A Delsarte–Yudin test of the mirrors of the reflection group G(3, 3, 7) as a ground state of −ln r on ℂP⁶

N = 63 pure states of a system with 7 levels act as classical particles. Unit vectors x and y have the distance r = √(1 − |⟨x,y⟩|²). The energy E sums −ln r over all 1953 pairs, and E₀ is its minimum. The candidate is the states (|i⟩ − ω|j⟩)/√2 with i < j and ω³ = 1.

Bounds are rounded outwards (lower ones down, upper ones up). Unlike other decimals, differences from a bound (also as percentages) use its printed value.

On the same two levels, the other phases give |1 + ω|²/4 = 1/4, 1/4. The 30 states that share one level give 1/4, and the rest are orthogonal.

With t = |⟨x,y⟩|², a pair has f(t) = −½ ln(1 − t). The zonal polynomials of ℂP⁶ are P₁ = (7t − 1)/6, P₂ = (36t² − 16t + 1)/21, P₃ = (165t³ − 135t² + 27t − 1)/56, … Decimals are calculated from unrounded values, and then rounded.
t | partners n | f | P₁ | P₂ | P₃
0 | 30 | 0 | −1/6 | 1/21 | −1/56
1/4 | 32 | 0.143841 | 1/8 | −1/28 | −1/512
So E/N = ½ Σ n f = 2.30146. The candidate's structure factors S_k = 1 + Σ n P_k are S₁ = 0, S₂ = 9/7, S₃ = 45/112, so it's a 1-design. Any configuration's S_k are sums of squares, and for h = Σ c_k P_k,
2E/N = 63c₀ − h(1) + Σ n (f − h) + Σ_(k≥1) c_k S_k.
A bound needs h ≤ f and c₁, c₂, … ≥ 0.

Interpolating f at its own 0, 1/4, 1/4 gives Newton coefficients 0, 0.575364, 0.36521, and h = 0.0821949 + 0.554038 P₁ + 0.213039 P₂. It proves E₀/N ≥ 2.164, and misses the candidate by (c₂S₂)/2 ≈ 0.137.

In an ideal 2-design, the 62 partners would have Σt = 8, Σt² = 5/4. Radau quadrature puts them at 0 and the root of 32t − 5, with weights 10.8, 51.2. The divided differences of f at 0, 5/32, 5/32 are
order 0: 0, 0.0849495, 0.0849495
order 1: 0.543677, 0.592593
order 2: 0.31306
Newton's products expand as
t = 1/7 + (6/7) P₁
t(t − 5/32) = 3/224 + (83/336) P₁ + (7/12) P₂
So h = 0.0818609 + 0.543342 P₁ + 0.182619 P₂. The slack f − h = t(t − 5/32)² f⁽³⁾(ξ)/6 is nonnegative, like every derivative of f. Hence E₀/N ≥ (63c₀ − h(1))/2 ≈ (63 × 0.0818609 − 0.807822)/2, and
2.174 ≤ E₀/N ≤ 2.302.

These bounds differ by 0.128, which is 45% of the 0.282 saved over random positions. Of the slack, 7.4% comes from t = 1/4 and 92.6% from S₂. The candidate is not a ground state: numerical descent reaches a verified E/N ≤ 2.178, which is below the candidate's E/N by 0.123, or 96% of the gap. So 2.174 ≤ E₀/N ≤ 2.178.

Lower degrees give 2.14 (degree 1, contacts at 0.129).